Consistent marginals for a spin-½ chain with XXZ, ZXX, XZ, ZX and YY terms

Each site n ∈ ℤ has a spin ½, with Pauli matrices Xₙ, Yₙ, Zₙ, and

H = Σₙ [−XₙXₙ₊₁Zₙ₊₂ − ZₙXₙ₊₁Xₙ₊₂ − 0.5 (XₙZₙ₊₁ + ZₙXₙ₊₁) − YₙYₙ₊₁].

Bound the ground-state energy per site, e, by requiring a cluster's density matrix to look translation invariant.

Gaps and percentages come from the printed, rounded numbers, unless stated otherwise.

On sites 1…4, sharing each term equally among its copies gives

K = −(1/2) (X₁X₂Z₃ + X₂X₃Z₄ + Z₁X₂X₃ + Z₂X₃X₄) − (1/6) (X₁Z₂ + X₂Z₃ + X₃Z₄ + Z₁X₂ + Z₂X₃ + Z₃X₄) − (1/3) (Y₁Y₂ + Y₂Y₃ + Y₃Y₄),

whose translates add up to H. The lowest of the 16 levels of K is −2.3814. So e ≥ −2.382 (bounds are verified and rounded outwards). Averaged over translations, the true state has the same reduced density matrix (marginal) on sites 1, 2, 3 and on 2, 3, 4, and minimizing ⟨K⟩ under that condition raises the bound to −2.102. To see what matters, each row below requires one more operator to have the same mean on all its copies in the cluster. Each was picked for its gain and simplicity, from up to 13 tried at that step.

operator | copies' means in the previous optimal density matrix | e ≥ | part of the full gain so far | lost if only this row is dropped (from unrounded values)
YₙYₙ₊₁ | 0.59, 0.89, 0.59 | −2.321 | 22% | 64%
XₙZₙ₊₁ | 0.55, 0.32, 0.62 | −2.278 | 37% | 29%
Xₙ | 0.62, 0.35, 0.26, 0.64 | −2.205 | 63% | 7%
ZₙXₙ₊₁ | 0.68, 0.34, 0.49 | −2.126 | 91% | 29%
XₙYₙ₊₁Yₙ₊₂ | 0.46, 0.29 | −2.116 | 95% | 1%
YₙYₙ₊₁Xₙ₊₂ | 0.29, 0.40 | −2.112 | 96% | 1%

The multipliers of these conditions add terms that cancel between translates. Rounded, they give the certificate

K′ = −0.5 X₁X₂Z₃ − 0.5 X₂X₃Z₄ − 0.5 Z₁X₂X₃ − 0.5 Z₂X₃X₄ − 0.02 X₁Z₂ − 0.58 X₂Z₃ + 0.1 X₃Z₄ + 0.1 Z₁X₂ − 0.58 Z₂X₃ − 0.02 Z₃X₄ − 0.74 Y₁Y₂ + 0.48 Y₂Y₃ − 0.74 Y₃Y₄ + 0.14 X₁ − 0.14 X₂ − 0.14 X₃ + 0.14 X₄ + 0.08 X₁Y₂Y₃ − 0.08 X₂Y₃Y₄ − 0.08 Y₁Y₂X₃ + 0.08 Y₂Y₃X₄.

The lowest of the 16 levels of K′ is −2.1265. So e ≥ −2.127. The last row's −2.112 uses the multipliers before rounding, and the full −2.102 uses all the conditions, in separate certificates.

Matrix-product states of bond dimension χ give e ≤ −1.932 (χ = 2), −1.973 (χ = 4) and −1.983 (χ = 8 to 32). The best product state found has −1.250, so the correlation energy is about 0.733. The table's three lower bounds impose no condition, equal means for the terms of H, and equal marginals. The gap from the third to −1.983 is given relative to the correlation energy.

cluster | states | no condition | terms of H | marginals | gap | time
1, 2, 3 | 8 | −3.159 | −3.159 | −3.120 | 155% | 0.01 s
1…4 | 16 | −2.382 | −2.219 | −2.102 | 16% | 0.02 s
1…5 | 32 | −2.282 | −2.134 | −2.096 | 15% | 0.03 s
1…6 | 64 | −2.238 | −2.088 | −2.077 | 13% | 0.1 s
1…7 | 128 | −2.155 | −2.042 | −2.005 | 3.0% | 3 s

Hence −2.005 ≤ e ≤ −1.983. The lower bound comes from the marginals on sites 1…7, by a separate certificate that is not printed. On sites 1…7, operators outside H close 63% of the gap left at −2.042.

uncertified mean | optimum on 4 spins | on 7 | trial state
XₙXₙ₊₁Zₙ₊₂ | 0.510 | 0.470 | 0.461
ZₙXₙ₊₁Xₙ₊₂ | 0.510 | 0.470 | 0.461
XₙZₙ₊₁ | 0.411 | 0.445 | 0.466
ZₙXₙ₊₁ | 0.411 | 0.445 | 0.466
YₙYₙ₊₁ | 0.669 | 0.620 | 0.594
Xₙ | 0.347 | 0.434 | 0.484
XₙYₙ₊₁Yₙ₊₂ | 0.307 | 0.324 | 0.343
YₙYₙ₊₁Xₙ₊₂ | 0.307 | 0.324 | 0.343

The optimum has entropy 1.15 bits on sites 1…4 but 1.35 on 1, 2, 3, a drop that no translation-invariant state can have. On 1…7 the drop is 0.24 bits.

With coefficient g on O = YₙYₙ₊₁, equal marginals within sites 1…6 and freshly optimized trial states with χ ≤ 16 give:

g | e ≥ | e ≤ | product state | gap | ⟨O⟩ at the optimum | in the trial state
−0.25 | −1.638 | −1.582 | −1.250 | 17% | 0.502 | 0.457
−0.5 | −1.771 | −1.704 | −1.250 | 15% | 0.563 | 0.515
−1 | −2.077 | −1.983 | −1.250 | 13% | 0.655 | 0.594
−1.5 | −2.422 | −2.295 | −1.500 | 16% | 0.724 | 0.655
−2 | −2.799 | −2.637 | −2.000 | 25% | 0.779 | 0.712